From DQG towards DQG+T1+T2, one inequality at a time: nitrosyl fluoride (FNO) with N–O at 2.3 Å, (6e, 5o)

The model geometry is Cs, with these bond lengths in Å: N–F 1.45; N–O 1.14. Angle: O–N–F 111°. From there N–O is set to 2.3 Å, the pieces moving rigidly. H is the Coulomb Hamiltonian of 6 electrons in the 5 natural orbitals of a ¹A′ CASSCF/cc-pVDZ solution, with 9 inner orbitals (8 a′, 1 a″) kept full. This finite model is defined by its integrals in double precision, and its lower bounds say nothing about the continuum.

Orbitals (Cs labels; main atomic weights):
1 (a′): mainly s; N 2s 51%, O 2s 44%
2 (a′): σ(N–O); O 2p 51%, N 2p 47%
3 (a″): π(N–O); O 2p 51%, N 2p 48%
4 (a″): π*(N–O); O 2p 49%, N 2p 49%
5 (a′): σ*(N–O); N 2p 50%, O 2p 48%

The determinant Φ with occupations |22200⟩ lies at −228.1101 hartree. E is H's lowest singlet eigenvalue, in millihartree (mEh) from there, and −E will be called the correlation energy. Starting from the DQG lower bound, how much does each short violated inequality of type T1 or T2 buy?

Energy bounds are rounded outwards (lower ones down, upper ones up). The gaps and percentages that follow come from the printed numbers.

⟨H⟩ is linear in the one- and two-electron density matrices (the moments), so its minimum under conditions that every state obeys is a lower bound, here certified in interval arithmetic. The minimizing moments are called the optimum. With annihilators a, occupations n = a†a and their total N, ⟨B†B⟩ ≥ 0 for any linear combination B of monomials aa (D), a†a† (Q) or a†a (G). For aaa (T1) or a†aa (T2), the three-electron terms cancel in ⟨B†B + BB†⟩ ≥ 0. The moments are spin-invariant, and obey the sum rules ⟨X(N − 6)⟩ = ⟨XS_z⟩ = 0 for X = 1 or a†a.

Full CI (28 ¹A′ functions) gives a state Ψ with the leading weights |22200⟩ 0.331, |22020⟩ 0.241, |21111⟩ 0.186, |20202⟩ 0.129, |20022⟩ 0.112, |02202⟩ 0.00020 and occupations 1.999, 1.332, 1.107, 0.893, 0.669. With such a weight, Φ may lie well above the Hartree–Fock determinant, which would make relative gaps look smaller. Ψ proves E ≤ −445.6676 and is numerically exact, so a lower bound's gap to that is its own slack. DQG gives E ≥ −449.31, a gap of 0.82% of the correlation energy, and DQG+T1+T2 gives E ≥ −445.8163 (0.033%, in 0.2 s). Each step below finds a few monomials that expose a violation in the last optimum, imposes the condition on all their combinations (a small block of its matrix), and minimizes again. Progress is given as a share of the way from DQG to DQG+T1+T2. Moments are uncertified, and those of the DQG optimum include the occupations 1.999, 1.375, 1.115, 0.886, 0.625.

Step 1. The optimum violates T2 on orbitals 2 [σ(N–O)], 3 [π(N–O)], 4 [π*(N–O)] and 5 [σ*(N–O)]. Take B₁ = a†₄↓a₅↑a₃↑ and B₂ = a†₅↓a₅↑a₂↑ (braces are anticommutators).
rounded mean of | Ψ | DQG
{B₁†, B₁} = n₃↑(1−n₄↓)n₅↑ + (1−n₃↑)n₄↓(1−n₅↑) = n₄↓ − n₃↑n₄↓ + n₃↑n₅↑ − n₄↓n₅↑ | 0.371 | 0.466
{B₂†, B₂} = n₂↑n₅↑(1−n₅↓) + (1−n₂↑)(1−n₅↑)n₅↓ | 0.124 | 0.012
{B₁†, B₂} = −[n₅↑ + (1−n₅↑)]a†₃↑a†₅↓a₄↓a₂↑ = −a†₃↑a†₅↓a₄↓a₂↑ | −0.212 | −0.158
In the last column the cross term's size exceeds the Cauchy–Schwarz limit √(0.466×0.012) = 0.075. For B = B₁ + 2B₂, ⟨B†B + BB†⟩ = 0.466 + 4×0.012 − 4×0.158 = −0.118, against 0.019 in Ψ. Then E ≥ −448.31, up by 1.00, and 29% of the way.

Step 2. The optimum violates T2 on orbitals 2 [σ(N–O)], 3 [π(N–O)], 4 [π*(N–O)] and 5 [σ*(N–O)]. Take B₁ = a†₄↓a₃↑a₂↑ and B₂ = a†₄↓a₅↑a₄↑.
rounded mean of | Ψ | after step 1
{B₁†, B₁} = n₂↑n₃↑(1−n₄↓) + (1−n₂↑)(1−n₃↑)n₄↓ = n₄↓ + n₂↑n₃↑ − n₂↑n₄↓ − n₃↑n₄↓ | 0.443 | 0.521
{B₂†, B₂} = n₄↑(1−n₄↓)n₅↑ + (1−n₄↑)n₄↓(1−n₅↑) | 0.025 | −0.002
{B₁†, B₂} = [(1−n₄↓) + n₄↓]a†₂↑a†₃↑a₅↑a₄↑ = a†₂↑a†₃↑a₅↑a₄↑ | 0.102 | 0.075
The last column's −0.002 for B₂ is already impossible, and the cross term makes it worse. For B = B₁ − 5B₂, ⟨B†B + BB†⟩ = 0.521 − 25×0.002 − 10×0.075 = −0.279, against 0.048 in Ψ. Then E ≥ −447.42, up by 0.89, and 54% of the way.

Step 3. The optimum violates T2 on orbitals 2 [σ(N–O)], 3 [π(N–O)], 4 [π*(N–O)] and 5 [σ*(N–O)]. Take B₁ = a†₅↓a₄↑a₃↑ and B₂ = a†₃↓a₃↑a₂↑.
rounded mean of | Ψ | after step 2
{B₁†, B₁} = n₃↑n₄↑(1−n₅↓) + (1−n₃↑)(1−n₄↑)n₅↓ = n₅↓ + n₃↑n₄↑ − n₃↑n₅↓ − n₄↑n₅↓ | 0.000 | 0.003
{B₂†, B₂} = n₂↑n₃↑(1−n₃↓) + (1−n₂↑)(1−n₃↑)n₃↓ | 0.025 | 0.000
{B₁†, B₂} = −[n₃↑ + (1−n₃↑)]a†₃↓a†₄↑a₅↓a₂↑ = −a†₃↓a†₄↑a₅↓a₂↑ | −0.002 | −0.016
For B = B₁ + B₂, the last column gives ⟨B†B + BB†⟩ = 0.003 + 0.000 − 2×0.016 = −0.029, against 0.021 in Ψ. Then E ≥ −447.39, up by 0.03, and 55% of the way.

Step 4. The optimum violates T1 on orbitals 3 [π(N–O)] and 4 [π*(N–O)]. For B = a₄↓a₄↑a₃↑, {B†, B} = n₃↑n₄↑n₄↓ + (1−n₃↑)(1−n₄↑)(1−n₄↓) = 1 − n₃↑ − n₄↑ − n₄↓ + n₃↑n₄↑ + n₃↑n₄↓ + n₄↑n₄↓ has the rounded mean 0.000 in Ψ, but −0.009 in that optimum. Then E ≥ −447.19, up by 0.20, and 61% of the way.

Step 5. The optimum violates T2 on orbitals 2 [σ(N–O)], 3 [π(N–O)] and 4 [π*(N–O)]. Take B₁ = a†₄↓a₄↑a₂↑ and B₂ = a†₃↓a₃↑a₂↑.
rounded mean of | Ψ | after step 4
{B₁†, B₁} = n₂↑n₄↑(1−n₄↓) + (1−n₂↑)(1−n₄↑)n₄↓ = n₄↓ + n₂↑n₄↑ − n₂↑n₄↓ − n₄↑n₄↓ | 0.037 | 0.047
{B₂†, B₂} = n₂↑n₃↑(1−n₃↓) + (1−n₂↑)(1−n₃↑)n₃↓ | 0.025 | 0.012
{B₁†, B₂} = [n₂↑ + (1−n₂↑)]a†₃↓a†₄↑a₄↓a₃↑ = a†₃↓a†₄↑a₄↓a₃↑ | 0.031 | 0.029
For B = B₁ − 2B₂, the last column gives ⟨B†B + BB†⟩ = 0.047 + 4×0.012 − 4×0.029 = −0.021, against 0.013 in Ψ. Then E ≥ −447.10, up by 0.09, and 63% of the way.

Step 6. The optimum violates T2 on orbitals 2 [σ(N–O)], 3 [π(N–O)], 4 [π*(N–O)] and 5 [σ*(N–O)]. Take B₁ = a†₂↓a₄↓a₄↑, B₂ = a†₅↑a₄↑a₃↑, B₃ = a†₂↓a₄↑a₃↓ and B₄ = a†₂↓a₄↓a₃↑.
rounded mean of | Ψ | after step 5
{B₁†, B₁} = (1−n₂↓)n₄↑n₄↓ + n₂↓(1−n₄↑)(1−n₄↓) = n₂↓ − n₂↓n₄↑ − n₂↓n₄↓ + n₄↑n₄↓ | 0.443 | 0.478
{B₂†, B₂} = n₃↑n₄↑(1−n₅↑) + (1−n₃↑)(1−n₄↑)n₅↑ | 0.124 | 0.099
{B₃†, B₃} = (1−n₂↓)n₃↓n₄↑ + n₂↓(1−n₃↓)(1−n₄↑) | 0.037 | 0.035
{B₄†, B₄} = (1−n₂↓)n₃↑n₄↓ + n₂↓(1−n₃↑)(1−n₄↓) | 0.025 | 0.016
{B₁†, B₂} = −[n₄↑ + (1−n₄↑)]a†₄↓a†₅↑a₃↑a₂↓ = −a†₄↓a†₅↑a₃↑a₂↓ | −0.226 | −0.217
{B₁†, B₃} = −[(1−n₂↓)n₄↑ − n₂↓(1−n₄↑)]a†₄↓a₃↓ = (n₂↓ − n₄↑)a†₄↓a₃↓ | 0.000 | 0.003
{B₁†, B₄} = [(1−n₂↓)n₄↓ − n₂↓(1−n₄↓)]a†₄↑a₃↑ = −(n₂↓ − n₄↓)a†₄↑a₃↑ | 0.000 | 0.006
{B₂†, B₃} = [n₄↑ + (1−n₄↑)]a†₂↓a†₃↑a₅↑a₃↓ = a†₂↓a†₃↑a₅↑a₃↓ | 0.000 | 0.012
{B₂†, B₄} = [n₃↑ + (1−n₃↑)]a†₂↓a†₄↑a₅↑a₄↓ = a†₂↓a†₄↑a₅↑a₄↓ | 0.000 | −0.012
{B₃†, B₄} = [(1−n₂↓) + n₂↓]a†₃↓a†₄↑a₄↓a₃↑ = a†₃↓a†₄↑a₄↓a₃↑ | 0.031 | 0.024
For B = B₁ + 2B₂ − B₃ + 2B₄, the last column gives ⟨B†B + BB†⟩ = 0.478 + 4×0.099 + 0.035 + 4×0.016 − 4×0.217 − 2×0.003 + 4×0.006 − 4×0.012 − 8×0.012 − 4×0.024 = −0.117, against 0.048 in Ψ. Then E ≥ −447.06, up by 0.04, and 64% of the way.

Step 7. The optimum violates T2 on orbitals 2 [σ(N–O)], 3 [π(N–O)], 4 [π*(N–O)] and 5 [σ*(N–O)]. Take B₁ = a†₄↓a₃↑a₂↑, B₂ = a†₂↓a₅↑a₂↑ and B₃ = a†₂↓a₄↑a₃↑.
rounded mean of | Ψ | after step 6
{B₁†, B₁} = n₂↑n₃↑(1−n₄↓) + (1−n₂↑)(1−n₃↑)n₄↓ = n₄↓ + n₂↑n₃↑ − n₂↑n₄↓ − n₃↑n₄↓ | 0.4429 | 0.4796
{B₂†, B₂} = n₂↑(1−n₂↓)n₅↑ + (1−n₂↑)n₂↓(1−n₅↑) | 0.1239 | 0.0986
{B₃†, B₃} = (1−n₂↓)n₃↑n₄↑ + n₂↓(1−n₃↑)(1−n₄↑) | 0.0001 | 0.0000
{B₁†, B₂} = −[n₂↑ + (1−n₂↑)]a†₂↓a†₃↑a₅↑a₄↓ = −a†₂↓a†₃↑a₅↑a₄↓ | −0.2264 | −0.2166
{B₁†, B₃} = [n₃↑ + (1−n₃↑)]a†₂↑a†₂↓a₄↓a₄↑ = a†₂↑a†₂↓a₄↓a₄↑ | −0.0064 | 0.0030
{B₂†, B₃} = [(1−n₂↓) + n₂↓]a†₂↑a†₅↑a₄↑a₃↑ = a†₂↑a†₅↑a₄↑a₃↑ | 0.0035 | 0.0045
For B = B₁ + 2B₂ − 2B₃, the last column gives ⟨B†B + BB†⟩ = 0.4796 + 4×0.0986 + 4×0.0000 − 4×0.2166 − 4×0.0030 − 8×0.0045 = −0.0404, against 0.0309 in Ψ. Then E ≥ −447.04, up by 0.02, and 65% of the way.

Step 8. The optimum violates T2 on orbitals 3 [π(N–O)], 4 [π*(N–O)] and 5 [σ*(N–O)]. Take B₁ = a†₅↓a₃↓a₃↑, B₂ = a†₅↓a₄↓a₄↑, B₃ = a†₅↓a₄↓a₃↑ and B₄ = a†₅↓a₄↑a₃↓.
rounded mean of | Ψ | after step 7
{B₁†, B₁} = n₃↑n₃↓(1−n₅↓) + (1−n₃↑)(1−n₃↓)n₅↓ = n₅↓ + n₃↑n₃↓ − n₃↑n₅↓ − n₃↓n₅↓ | 0.443 | 0.472
{B₂†, B₂} = n₄↑n₄↓(1−n₅↓) + (1−n₄↑)(1−n₄↓)n₅↓ | 0.371 | 0.375
{B₃†, B₃} = n₃↑n₄↓(1−n₅↓) + (1−n₃↑)(1−n₄↓)n₅↓ | 0.037 | 0.036
{B₄†, B₄} = n₃↓n₄↑(1−n₅↓) + (1−n₃↓)(1−n₄↑)n₅↓ | 0.025 | 0.016
{B₁†, B₂} = [(1−n₅↓) + n₅↓]a†₃↑a†₃↓a₄↓a₄↑ = a†₃↑a†₃↓a₄↓a₄↑ | −0.403 | −0.419
{B₁†, B₃} = [n₃↑(1−n₅↓) − (1−n₃↑)n₅↓]a†₃↓a₄↓ = (n₃↑ − n₅↓)a†₃↓a₄↓ | 0.000 | −0.001
{B₁†, B₄} = −[n₃↓(1−n₅↓) − (1−n₃↓)n₅↓]a†₃↑a₄↑ = −(n₃↓ − n₅↓)a†₃↑a₄↑ | 0.000 | 0.007
{B₂†, B₃} = [n₄↓(1−n₅↓) − (1−n₄↓)n₅↓]a†₄↑a₃↑ = (n₄↓ − n₅↓)a†₄↑a₃↑ | 0.000 | 0.014
{B₂†, B₄} = −[n₄↑(1−n₅↓) − (1−n₄↑)n₅↓]a†₄↓a₃↓ = −(n₄↑ − n₅↓)a†₄↓a₃↓ | 0.000 | −0.021
{B₃†, B₄} = [(1−n₅↓) + n₅↓]a†₃↑a†₄↓a₄↑a₃↓ = a†₃↑a†₄↓a₄↑a₃↓ | 0.031 | 0.024
For B = B₁ + B₂ − B₃ + B₄, the last column gives ⟨B†B + BB†⟩ = 0.472 + 0.375 + 0.036 + 0.016 − 2×0.419 + 2×0.001 + 2×0.007 − 2×0.014 − 2×0.021 − 2×0.024 = −0.041, against 0.008 in Ψ. Then E ≥ −446.86, up by 0.18, and 70% of the way.

Some later steps, taken in the same way:
step | type | the block's lowest eigenvalue | E ≥ | of the way | gap over −E
10 | T2 | −0.0035 | −446.74 | 74% | 0.24%
15 | T2 | −0.0022 | −446.34 | 85% | 0.15%
20 | T2 | −0.00015 | −446.23 | 88% | 0.13%
30 | T2 | −0.00010 | −446.19 | 89% | 0.12%
40 | T1 | −0.000092 | −446.16 | 90% | 0.11%

At step 10, withdrawing the block of step 1, 2, 3, 4, 5, 6, 7 or 8 would cost 0.03, 0.47, under 0.01, under 0.01, under 0.01, under 0.01, under 0.01 or 0.15 mEh. After step 40, the whole matrices still have an eigenvalue of −0.00072 in T1 and −0.0017 in T2.